Counting the levels of NeF¹⁸⁺ under −8 at R = 0.5

An electron in ℝ³ has H = −½Δ − 10/r_A − 9/r_B in atomic units, with A and B fixed 0.5 apart. How many states, not counting spin, lie below E = −8?

Intervals for energies are rounded outwards (lower ends down, upper ends up). The percentage comes from the printed numbers.

The united atom, of charge 19, has n < 19/4 there, or 1 + 4 + 9 + 16 = 30 states. The classical phase space holds 34.1. None of this is a proof.

With ξ = (r_A+r_B)/0.5, η = (r_B−r_A)/0.5 and axial angular momentum ±m, 2r_Ar_B(H + 8) splits into
X = −∂(ξ²−1)∂ + m²/(ξ²−1) + (ξ²−1) − 9.5ξ and Y = −∂(1−η²)∂ + m²/(1−η²) + (1−η²) − 0.5η.
Its positive prefactor keeps the number of negative directions, so each pair of eigenvalues with αᵢ + βⱼ < 0 is one level under −8, whose united-atom name has l = j+m and n = i+l+1. On Laguerre and Legendre series X and Y are diagonal plus squares. Dropping all squares gives αᵢ ≥ 2(2i+m+1) − m²/4 − 27.3125 and βⱼ ≥ l(l+1) − 0.5. Keeping the squares among the first N and L coefficients raises these floors, and setting the other coefficients to zero gives ceilings. That brackets the number of levels at each m:
N | L | m=0 | m=1 | m=2 | m=3 | m≥4 | states | time
0 | 0 | 0–24 | 0–17 | 0–9 | 0–4 | 0–1 | 0–86 | 2 ms
2 | 3 | 6–22 | 5–14 | 3–6 | 1–2 | 0 | 24–66 | 20 ms
3 | 5 | 9–19 | 6–11 | 3–4 | 1 | 0 | 29–51 | 20 ms
4 | 7 | 10–16 | 6–9 | 3 | 1 | 0 | 30–42 | 30 ms
5 | 9 | 11–14 | 6–7 | 3 | 1 | 0 | 31–36 | 30 ms
6 | 12 | 11–12 | 6 | 3 | 1 | 0 | 31–32 | 40 ms
8 | 16 | 11 | 6 | 3 | 1 | 0 | 31 | 50 ms

Here are the eigenvalues, each certified to a unit in its last place, and the last β with which each α has a negative sum. All of them grow with m, so the first empty m ends the list.
m = 0: α = −18.97, −12.07, −7.10, −0.79, 7.55, …; β = 0.60, 2.43, 6.49, 12.49, 20.50, …. −18.97 pairs up to 12.49 (1sσ to 4fσ); −12.07 pairs up to 6.49 (2sσ to 4dσ); −7.10 pairs up to 6.49 (3sσ to 5dσ); −0.79 pairs up to 0.60 (4sσ).
m = 1: α = −18.9, −11.5, −5.0, 2.7, …; β = 2.8, 6.6, 12.5, 20.5, …. −18.9 pairs up to 12.5 (2pπ to 4fπ); −11.5 pairs up to 6.6 (3pπ, 4dπ); −5.0 pairs up to 2.8 (4pπ).
m = 2: α = −18.6, −10.6, −2.9, …; β = 6.8, 12.7, 20.6, …. −18.6 pairs up to 12.7 (3dδ, 4fδ); −10.6 pairs up to 6.8 (4dδ).
m = 3: α = −18.2, −9.5, …; β = 12.9, 20.7, …. −18.2 pairs up to 12.9 (4fφ).
m = 4: α = −17.7, …; β = 20.9, …. No sum is negative.
That makes exactly 11 + 2×(6 + 3 + 1) = 31 states.

Compared with the united atom, 5dσ has sunk below −8. As 31 > 30, merging the nuclei, which does bound the ground state from below, fails for excited ones. The last level in is 4sσ, in [−8.086, −8.085], and the first out is 5fσ, in [−7.755, −7.754]. Phase space was 10% too high.

At R = 1, X's last terms become 4(ξ²−1) − 19ξ, and Y's 4(1−η²) − η.
m = 0: α = −22.55, −16.38, −8.32, 2.61, …; β = 2.07, 3.79, 8.09, 14.01, 22.01, 32.00, …. −22.55 pairs up to 22.01 (1sσ to 5gσ); −16.38 pairs up to 14.01 (2sσ to 5fσ); −8.32 pairs up to 8.09 (3sσ to 5dσ).
m = 1: α = −21.90, −13.65, −3.71, …; β = 5.04, 8.26, 14.17, 22.10, …. −21.90 pairs up to 14.17 (2pπ to 4fπ); −13.65 pairs up to 8.26 (3pπ, 4dπ).
m = 2: α = −20.7, −10.8, 0.7, …; β = 9.4, 14.6, 22.4, …. −20.7 pairs up to 14.6 (3dδ, 4fδ); −10.8 pairs up to 9.4 (4dδ).
m = 3: α = −19.1, −7.8, …; β = 15.5, 22.9, …. −19.1 pairs up to 15.5 (4fφ).
m = 4: α = −17.3, …; β = 23.6, …. No sum is negative.
That makes exactly 12 + 2×(5 + 3 + 1) = 30 states. From R = 0.5, the list gains 5gσ and 5fσ but loses 4pπ and 4sσ.

At R = 2, X's last terms become 16(ξ²−1) − 38ξ, and Y's 16(1−η²) − 2η.
m = 0: α = −35.1, −23.9, −8.2, 10.8, …; β = 5.2, 8.6, 16.0, 20.5, 28.4, 38.2, …. −35.1 pairs up to 28.4 (1sσ to 5gσ); −23.9 pairs up to 20.5 (2sσ to 5fσ); −8.2 pairs up to 5.2 (3sσ).
m = 1: α = −31.1, −17.1, 0.4, …; β = 12.2, 15.0, 21.4, 28.7, 38.5, …. −31.1 pairs up to 28.7 (2pπ to 5gπ); −17.1 pairs up to 15.0 (3pπ, 4dπ).
m = 2: α = −26.5, −10.3, …; β = 18.7, 22.3, 29.7, …. −26.5 pairs up to 22.3 (3dδ, 4fδ).
m = 3: α = −21.6, …; β = 25.8, …. No sum is negative.
That makes exactly 10 + 2×(6 + 2) = 26 states. From R = 0.5, the list gains 5gπ, 5gσ and 5fσ but loses 4fφ, 4dδ, 4pπ, 4pσ, 4sσ and 5dσ.